⁴¹Ar in the s1/2–d3/2–f7/2 shell model with a quadrupole force, spin 1/2

⁴¹Ar is modelled as four protons and nine neutrons outside an inert ²⁸Si core, in the finite basis of the orbits 1s1/2, 0d3/2 and 0f7/2 at ε = 0, 1.3 and 3.6 MeV. They interact only through the force −0.25 MeV·(r₁r₂/b²)² P₂(cos θ₁₂) between distinct nucleons, for oscillator orbitals of length b. Bound E, the lowest of the 6,583 levels with spin I = 1/2 and either parity.

After allowing for any numerical error, bounds are rounded outwards (lower ones down, upper ones up). Gaps come from the printed numbers, and each set of other percentages is rounded to sum to 100%, counting any unlisted rest.

Some diagonal elements of the interaction V, in MeV:
d3/2–d3/2, J = 0…3: −0.61, −0.12, 0.37, −0.12
d3/2–f7/2, J = 2…5: −0.56, 0.19, 0.49, −0.26 (T = 0) and −0.56, 0.19, 0.49, −0.26 (T = 1)
f7/2–f7/2, J = 0…7: −1.21, −0.98, −0.56, −0.06, 0.40, 0.63, 0.40, −0.56
Between J = 0 pairs in s1/2, d3/2, f7/2, V ≈ [0, −0.71, 0; −0.71, −0.61, 0; 0, 0, −1.21].

Average over all determinants of protons (s1/2)² (d3/2)², neutrons (s1/2)² (d3/2)⁴ (f7/2)³. Pair counts times means of the unrounded V, isospin 0 then 1, are 6·(−0.250) + 18·0.250 for s1/2–d3/2, 5·(−0.122) + 10·0.204 for d3/2–d3/2 and 3·0.172 for f7/2–f7/2, with a mean of 0 for the other 36 pairs. With Σε = 18.6, this centroid, taken without regard to spin, is 23.55.

H is the sum over 78 pairs of V + (ε₁ + ε₂)/12, whose lowest eigenvalues, with their (J, T), are at least −0.933 (0⁺, 1), −0.928 (1⁺, 0), −0.606 (0⁺, 1), −0.376 (1⁺, 0) and −0.158 (3⁻, 0). So E ≥ 78·(−0.933) ≥ −72.78. By Sasaki's bound one pair state holds at most (13 − 1)/2 = 6 pairs, so filling the multiplets gives E ≥ 18·(−0.933) + 18·(−0.928) + 18·(−0.606) + 18·(−0.376) + 6·(−0.158) ≥ −52.13.

Minimizing ⟨H⟩ over two-body density matrices that obey necessary conditions gives a lower bound. Coupled to good angular momentum, the matrix has 47 entries, with ⟨I²⟩ = 3/4 and ⟨T²⟩ ≥ 35/4. D, Q and G require ⟨O†O⟩ ≥ 0 for O = aa, a†a† and a†a, and T1 and T2 require ⟨O†O + OO†⟩ ≥ 0 for a†a†a† and a†a†a, in blocks labelled by the rank, parity and isospin of O. Where a row's optimum clearly violates a block not yet imposed, one is named. The last row gives up isospin averaging, to fix exactly Z = 4 valence protons.
conditions | blocks, largest size | E ≥ | gap | violated eigenvalue | time
D | 18, 4 | −61.95 | 1826% | G(1⁺, 0): −11 | 30 ms
DQ | 36, 4 | −37.73 | 1280% | G(1⁺, 0): −5.5 | 40 ms
DG | 42, 5 | 3.98 | 341% | Q(1⁺, 0): −0.090 | 70 ms
DQG | 60, 5 | 4.04 | 339% | T2(5/2⁻, 1/2): −0.32 | 90 ms
+T1 | 93, 13 | 10.53 | 193% | T2(3/2⁺, 1/2): −0.12 | 0.2 s
+T2 | 132, 38 | 13.05 | 136% | – | 0.8 s
+sharp Z | 144, 76 | 16.86 | 51% | – | 5 s
From above, diagonalization in the better parity sector (82,354 states, 27 s) gives 19.11. So 16.86 ≤ E ≤ 19.11 MeV, with the lower bound from the +sharp Z row, whose own certificate isn't printed. Gaps to that upper bound are shares of 4.44 MeV, the trial state's gain below the centroid.

In the trial state, the DQG certificate's squares make up its gap of 15.07 MeV (D 61%, G 38%, Q 1%). Of its 24 G blocks, these matter most. Listed, from unrounded values, are the lowest eigenvalue at the DQ optimum, the MeV lost if the block is dropped, its squares' value in the trial state, and the main transitions in its leading square (where that is well determined).
block | eigenvalue | loss | value | transitions
(1⁺, 0) | −5.50 | 3.8 | 0.93 | 56% d3/2→s1/2, 23% s1/2→d3/2, 12% s1/2→s1/2
(0⁺, 0) | 4.42 | 3.0 | 0.15 | –
(3⁺, 0) | −4.36 | 1.2 | 0.66 | 100% f7/2→f7/2
(1⁺, 1) | −2.26 | 0.92 | 2.07 | 56% f7/2→f7/2, 27% d3/2→d3/2, 12% d3/2→s1/2
(3⁻, 0) | 0.25 | 0.19 | 0.26 | 62% f7/2→s1/2, 38% f7/2→d3/2
(2⁻, 0) | −0.14 | 0.14 | 0.77 | 100% f7/2→d3/2
(0⁺, 1) | −1.36 | 0.036 | 0.27 | 60% f7/2→f7/2, 27% d3/2→d3/2, 13% s1/2→s1/2
(4⁻, 0) | 0.40 | 0.021 | 0.16 | 81% f7/2→s1/2, 19% f7/2→d3/2

The orbits' occupations (uncertified), and the number of pairs in the fullest J = 0 isotriplet:
optimum | s1/2 | d3/2 | f7/2 | pairs
DQ | 2.00 | 4.00 | 7.00 | 31.42
DQG | 2.59 | 3.82 | 6.59 | 2.16
+T1 | 3.18 | 3.71 | 6.12 | 2.47
+T2 | 3.05 | 4.70 | 5.25 | 2.25
diagonalization | 2.98 | 4.02 | 6.00 | 1.90

With ⟨H⟩ ≤ 19.11 added, the last rung proves that the lowest state has, on average, 1.29 to 3.97 nucleons in s1/2, 2.24 to 6.45 in d3/2 and 2.99 to 7.56 in f7/2.